Local energies of the spin-1 Heisenberg two-leg ladder

Each cell n ∈ ℤ has spins aₙ and bₙ of length 1 (ħ = 1), and

H = Σₙ [aₙ·aₙ₊₁ + bₙ·bₙ₊₁ − 0.25 aₙ·bₙ].

Bound the ground-state energy per cell, e, by Barta's inequality with Jastrow functions.

Bounds are rounded outwards (lower ones down, upper ones and ⟨H⟩ up). Gaps come from the printed bounds.

Turning a₁, b₁, a₃, b₃, … by π about z leaves no positive off-diagonal element. The ground state is then nonnegative, so for any ψ > 0, e is an average of the local energy Hψ/ψ per cell over configurations, and at least its minimum. For spins of length s and z component m, put ψ = φ Π √binomial(2s, s + m). A step from m to m ± 1 then contributes s ∓ m in place of a square root. A pattern lists the sites in the order a₁, b₁, a₂, … and repeats. In patterns, +, 0 and − are m = 1, 0 and −1.

For φ = 1 the local energy is 1.75 on ++, −0.25 on +0, −2.25 on 00, −4.25 on ++0− and −6.25 on ++−−, and a search of all patterns finds nothing lower than −6.25.

For φ = Πₙ u^((aᶻₙ)² + (bᶻₙ)²), lowering aᶻₙ and raising aᶻₙ₊₁ multiplies φ by u^(−2aᶻₙ + 2aᶻₙ₊₁ + 2); lowering bᶻₙ and raising bᶻₙ₊₁, by u^(−2bᶻₙ + 2bᶻₙ₊₁ + 2); lowering aᶻₙ and raising bᶻₙ, by u^(−2aᶻₙ + 2bᶻₙ + 2) (with the values before the move).

pattern | local energy | at u = 7/5
++ | 1.75 | 1.7500
+0 | 0.75 − u² | −1.2100
+− | 2.25 − 0.5u⁻² | 1.9949
00 | −2.25u² | −4.4100
++−− | −2.25 − 4u⁻² | −4.2908
+0−0 | −1.25 − 2u⁻² − u² | −4.2304

Each piece of the local energy depends on at most three consecutive spins, so a configuration is a path through overlapping words, and the lowest is a cycle. The table shows a few, including the lowest from a search of them all, the pattern 00, so e ≥ −4.41.

For φ = Πₙ u^((aᶻₙ)² + (bᶻₙ)²) v^(aᶻₙbᶻₙ) w^(bᶻₙaᶻₙ₊₁), lowering aᶻₙ and raising aᶻₙ₊₁ multiplies φ by u^(−2aᶻₙ + 2aᶻₙ₊₁ + 2) v^(−bᶻₙ + bᶻₙ₊₁) w^(−bᶻₙ₋₁ + bᶻₙ); lowering bᶻₙ and raising bᶻₙ₊₁, by u^(−2bᶻₙ + 2bᶻₙ₊₁ + 2) v^(−aᶻₙ + aᶻₙ₊₁) w^(−aᶻₙ₊₁ + aᶻₙ₊₂); lowering aᶻₙ and raising bᶻₙ, by u^(−2aᶻₙ + 2bᶻₙ + 2) v^(aᶻₙ − bᶻₙ − 1) w^(−bᶻₙ₋₁ + aᶻₙ₊₁).

pattern | local energy | at u = 25/18, v = 13/9, w = 25/18
++ | 1.75 | 1.7500
+0 | 1 − 0.25w − u² | −1.2762
+− | 2.25 − 0.5u⁻²vw² | 1.5278
00 | −0.25u²v⁻¹ − 2u² | −4.1919
++−− | −2.25 − 4u⁻²v⁻²w² | −4.1672
+−−+ | −1.75 − 0.5u⁻²vw⁻² − 4u⁻²v²w⁻² | −4.1869

With words of five spins, the search finds no cycle below the pattern 00, so e ≥ −4.1919.

A matrix-product state of bond dimension 32 gives e ≤ −2.910. Each row below optimizes one factor for every product of z components of its type and of even degree. Distances count places in the order above. The factors printed above were simplified, so a row of the same type can do better. A gap is the distance to −2.910 as a fraction of |e| ≈ 2.910.

products | factors | e ≥ | gap | some lowest patterns | ⟨H⟩ in ψ | time
one site | 2 | −4.32901 | 49% | 00, ++−− | −2.025 | 0.01 s
pairs, distance ≤ 1 | 4 | −4.182 | 44% | 00, ++−−, +−−+ | −1.297 | 0.02 s
pairs, distance ≤ 2 | 6 | −3.313 | 14% | 00, ++−−, +−−+ | −2.741 | 0.04 s
pairs, distance ≤ 3 | 8 | −3.246 | 12% | 00, ++−−, +−−+ | −2.758 | 0.3 s
degree ≤ 4, distance ≤ 1 | 6 | −4.167 | 43% | 00, ++−−, +0−0 | −1.301 | 0.02 s
degree ≤ 4, distance ≤ 2 | 16 | −3.245 | 12% | 00, ++−−, +0−0 | −2.746 | 0.09 s

So local energies and that state give −3.245 ≤ e ≤ −2.910. The lower bound comes from the optimized factors of the row “degree ≤ 4, distance ≤ 2”, by a separate certificate that is not printed. For comparison, locally translation-invariant density matrices on seven spins give e ≥ −3.080 (0.7 s), a gap of 0.170, which is 2.0 times narrower than the 0.335 of local energies. Altogether, with those density matrices, −3.080 ≤ e ≤ −2.910.